Anticommutation bounds for the Kitaev–Ising model on a 12-site fragment of the triangular lattice

With Pauli matrices X, Y, Z on 12 sites, H is the sum of
ZᵢZⱼ + XᵢXⱼ on i–j = 1–2, 3–5, 6–7, 8–10, 11–12
ZᵢZⱼ + YᵢYⱼ on i–j = 2–3, 5–7, 6–8, 10–11
2ZᵢZⱼ on i–j = 1–3, 2–4, 5–6, 7–8, 9–11, 10–12
Bound its lowest eigenvalue E₀.

Bounds, including those on the stars' eigenvalues, are rounded outwards (lower ones down, upper ones up). Percentages come from the printed bounds.

The 24 terms alone give E₀ ≥ −18×1 − 6×2 = −30. If strings P anticommute in pairs, (Σ cP)² = Σ c². Split H into such groups, and add up their minima:
  X₁X₂ + Y₂Y₃ + 2Z₁Z₃ ≥ −√6
  X₃X₅ + Y₅Y₇ + 2Z₅Z₆ ≥ −√6
  X₆X₇ + Y₆Y₈ + 2Z₇Z₈ ≥ −√6
  X₈X₁₀ + Y₁₀Y₁₁ + 2Z₁₀Z₁₂ ≥ −√6
  X₁₁X₁₂ + 2Z₉Z₁₁ ≥ −√5
  the 10 terms left, one by one, ≥ −11
So E₀ ≥ −9×1 − 4×√6 − √5 − 2 ≥ −23.035.

Halving some terms between two groups does better:
  Z₁Z₂ ≥ −1
  0.5X₁X₂ + Z₂Z₃ ≥ −√1.25
  0.5X₁X₂ + 0.5Y₂Y₃ + 2Z₂Z₄ ≥ −√4.5
  Z₃Z₅ ≥ −1
  0.5X₃X₅ + 0.5Y₂Y₃ + 2Z₁Z₃ ≥ −√4.5
  0.5X₃X₅ + 0.5Y₅Y₇ + 2Z₅Z₆ ≥ −√4.5
  Z₆Z₇ + 0.5Y₆Y₈ ≥ −√1.25
  0.5X₆X₇ + Z₅Z₇ ≥ −√1.25
  0.5X₆X₇ + 0.5Y₅Y₇ + 2Z₇Z₈ ≥ −√4.5
  Z₈Z₁₀ + 0.5Y₆Y₈ ≥ −√1.25
  0.5X₈X₁₀ + Z₆Z₈ ≥ −√1.25
  0.5X₈X₁₀ + 0.5Y₁₀Y₁₁ + 2Z₁₀Z₁₂ ≥ −√4.5
  Z₁₁Z₁₂ ≥ −1
  0.5X₁₁X₁₂ + Z₁₀Z₁₁ ≥ −√1.25
  0.5X₁₁X₁₂ + 0.5Y₁₀Y₁₁ + 2Z₉Z₁₁ ≥ −√4.5
So E₀ ≥ −3×1 − 6×√1.25 − 6×√4.5 ≥ −22.437.

Or split H into stars, each with half of each of one site's bonds. Their lowest eigenvalues are at least −1.619 for {1,12}, −2.159 for {2,3,5,6,7,8,10,11} and −1 for {4,9}, so E₀ ≥ −22.51.

From above, take a stabilizer state with Z₁Z₂ = Z₃Z₅ = Z₈Z₁₀ = Z₅Z₇ = Z₆Z₈ = Z₁₀Z₁₁ = Z₁Z₃ = Z₂Z₄ = Z₅Z₆ = Z₉Z₁₁ = Z₁₀Z₁₂ = −1. Then Z₇Z₈ = Z₅Z₇·Z₆Z₈·Z₅Z₆ = −1, Z₆Z₇ = Z₅Z₇·Z₅Z₆ = +1 (frustrated), Z₁₁Z₁₂ = Z₁₀Z₁₁·Z₁₀Z₁₂ = +1 (frustrated) and Z₂Z₃ = Z₁Z₂·Z₁Z₃ = +1 (frustrated). The other 9 terms average 0, as each anticommutes with one of these (X₁X₂ with Z₁Z₃, X₃X₅ with Z₅Z₇, X₆X₇ with Z₅Z₇, X₈X₁₀ with Z₆Z₈, X₁₁X₁₂ with Z₁₀Z₁₁, Y₂Y₃ with Z₁Z₂, Y₅Y₇ with Z₃Z₅, Y₆Y₈ with Z₈Z₁₀, …). So E₀ ≤ −6×2 − 6×1 + 3×1 = −15.

A Lanczos vector on 4096 states certifies E₀ ≤ −16.07945. Relative to that upper bound, the groups are 40% off, the stars 40% and the stabilizer state 6.7%. A moment bound minimizes ⟨H⟩ requiring only ⟨O†O⟩ ≥ 0, for O in the span of 1 and:
  the 36 single Paulis (86 moments after symmetry): E₀ ≥ −24.501, 52% off
  the 24 terms, knowing only which anticommute (Lovász): E₀ ≥ −22.227, 38% off
  the terms, with their true products (129 moments): E₀ ≥ −16.712, 3.9% off
  + all strings on a site or bond (766 moments, 0.3 s): E₀ ≥ −16.261, 1.1% off
  + products of touching terms (1199 moments, 1 s): E₀ ≥ −16.0885, 0.056% off
  + products of any two terms (3500 moments, 29 s): E₀ ≥ −16.07955, <0.001% off

Uncertified means of each type of term:
term | Lovász | last relaxation | a ground state
ZZ on 1–2, 3–5, 6–7, … | −0.971 | −0.586 | −0.586
XX | −0.293 | −0.262 | −0.262
ZZ on 2–3, 5–7, 6–8, … | −0.956 | −0.022 | −0.021
YY | −0.229 | −0.210 | −0.210
ZZ on 1–3, 2–4, 5–6, … | −0.931 | −0.910 | −0.910